The magnetization curve of a spin-(½, ½, 3/2) Heisenberg strip with three sites, two triangles and two pentagons per cell

Each cell n ∈ ℤ has spins aₙ, bₙ and cₙ of lengths ½, ½ and 3/2 (ħ = 1), and

H = H₀ − h Sᶻ_total, with H₀ = Σₙ [aₙ·bₙ + cₙ·bₙ₊₁ + 2 aₙ·cₙ + aₙ·bₙ₊₁ + bₙ·cₙ + cₙ·aₙ₊₂].

Bound M, the ground state's Sᶻ per cell, for h ≥ 0.

Bounds on energies, M and h are rounded outwards (lower ones down, upper ones up). Widths come from the printed bounds.

Let e(h) be the ground-state energy per cell. At h = 5.4, the translates of

K = a₂·b₂ + c₂·b₃ + 2 a₂·c₂ + a₂·b₃ + b₂·c₂ + c₁·a₃ − 4.05 aᶻ₂ − 1.35 aᶻ₃ − 2.7 bᶻ₂ − 2.7 bᶻ₃ − 1.35 cᶻ₁ − 4.05 cᶻ₂

add up to H. The lowest sectors of K begin at −9.681 for total Sᶻ = 2 (32 states), −10.85 for 3 (17), −10.2 for 4 (6) and −9.25 for 5 (1). So e(5.4) ≥ −10.85.

Below, L ≤ e comes in the same way from clusters of up to nine spins, with optimized weights. These are separate certificates, which are not printed, and L(5.4) = −10.217 improves on the bound from K. A matrix-product state with ⟨H₀⟩ ≤ ε and magnetization m (both rounded safely) gives e ≤ U = ε − hm, rounded up. Reversing all spins shows that M ≥ 0 for h > 0. A ground state at h is a trial state at h′, so (h′ − h)M ≤ U(h) − L(h′), and the best h′ on each side gives the last column. A cluster certificate proves M = 2.5 for h > 7.001.

h | ε | m | U | L | proved M
0 | −4.4432 | 0.5 | −4.4432 | −4.561 | within ±0.59
0.6 | −4.4432 | 0.5 | −4.7432 | −4.845 | 0.30 to 0.63
1.2 | −4.4432 | 0.5 | −5.0432 | −5.161 | 0.40 to 0.75
1.8 | −4.1666 | 0.6643 | −5.3623 | −5.491 | 0.44 to 1.06
2.4 | −3.4965 | 0.9833 | −5.8564 | −5.993 | 0.60 to 1.35
3 | −2.0731 | 1.5 | −6.5731 | −6.665 | 0.96 to 1.52
3.6 | −2.0731 | 1.5 | −7.4731 | −7.532 | 1.34 to 1.53
4.2 | −2.0731 | 1.5 | −8.3731 | −8.421 | 1.42 to 1.54
4.8 | −2.0731 | 1.5 | −9.2731 | −9.317 | 1.45 to 1.58
5.4 | −2.0731 | 1.5 | −10.1731 | −10.217 | 1.46 to 1.80
6 | −0.1219 | 1.8421 | −11.1745 | −11.252 | 1.59 to 2.13
6.6 | 1.5221 | 2.1027 | −12.3557 | −12.45001 | 1.83 to 2.33
7.2 | 4.25 | 2.5 | −13.75 | −13.75 | 2.5

The trial states stay at m ≈ 1/2 (1/5 of saturation) from h = 0 to 1.2, but with U − L up to 0.1178 there, M is held only loosely. The trial state at h = 0 has, averaged over n, ⟨aᶻₙ⟩ = −0.306, ⟨bᶻₙ⟩ = −0.341, ⟨cᶻₙ⟩ = 1.148, ⟨aₙ·bₙ⟩ = 0.204, ⟨cₙ·bₙ₊₁⟩ = −0.929, ⟨aₙ·cₙ⟩ = −1.125, ⟨aₙ·bₙ₊₁⟩ = 0.197, ⟨bₙ·cₙ⟩ = −0.937 and ⟨cₙ·aₙ₊₂⟩ = −0.728.

The trial energy −2.0731 − 1.5h exceeds L(3) by at most 0.0919 and L(5.4) by at most 0.0439, so 1.5 − 0.0919/(h − 3) ≤ M ≤ 1.5 + 0.0439/(5.4 − h) in between. For 3.6 ≤ h ≤ 4.8, this keeps M within 1.34 to 1.58, where 3/2 is 3/5 of saturation. The trial state at h = 3 has, averaged over n, ⟨aᶻₙ⟩ = −0.346, ⟨bᶻₙ⟩ = 0.493, ⟨cᶻₙ⟩ = 1.353, ⟨aₙ·bₙ⟩ = −0.217, ⟨cₙ·bₙ₊₁⟩ = 0.688, ⟨aₙ·cₙ⟩ = −1.117, ⟨aₙ·bₙ₊₁⟩ = −0.219, ⟨bₙ·cₙ⟩ = 0.687 and ⟨cₙ·aₙ₊₂⟩ = −0.778.

At h = 4.2, the rows 3 and 5.4 give (−6.665 + 8.3731)/1.2 ≤ M ≤ (−8.3731 + 10.217)/1.2. That interval depends on the cluster (a run of sites in the order a₁, b₁, c₁, a₂, …) as follows.

best of up to three clusters of each length, by the sum of both L | L(3) | L(5.4) | M(4.2) | width, as a part of saturation | time
c₁…b₃ | −7.25001 | −10.85 | 0.93 to 2.07 | 46% | 0.1 s
a₁…a₃ | −6.888 | −10.227 | 1.23 to 1.55 | 13% | 0.3 s
c₁…a₄ | −6.728 | −10.225 | 1.37 to 1.55 | 7.2% | 1 s
first table (up to 9 spins) | −6.665 | −10.217 | 1.42 to 1.54 | 4.8% | 3 s

The rounded table can't prove an exactly flat plateau, but it limits how wide one can be. A state of magnetization M has ⟨H₀⟩ ≥ L + hM for every row of the first table. To be a ground state it must lie at or below every trial energy, which is possible only between the fields listed here for chosen values of M.

M | ⟨H₀⟩ ≥ | lowest h | highest h
1/2 | −4.545 | 0 | (−3.4965 + 4.545)/(0.9833 − 0.5) ≤ 2.17
3/2 | −2.117 | (−2.117 + 3.4965)/(1.5 − 0.9833) ≥ 2.66 | (−0.1219 + 2.117)/(1.8421 − 1.5) ≤ 5.84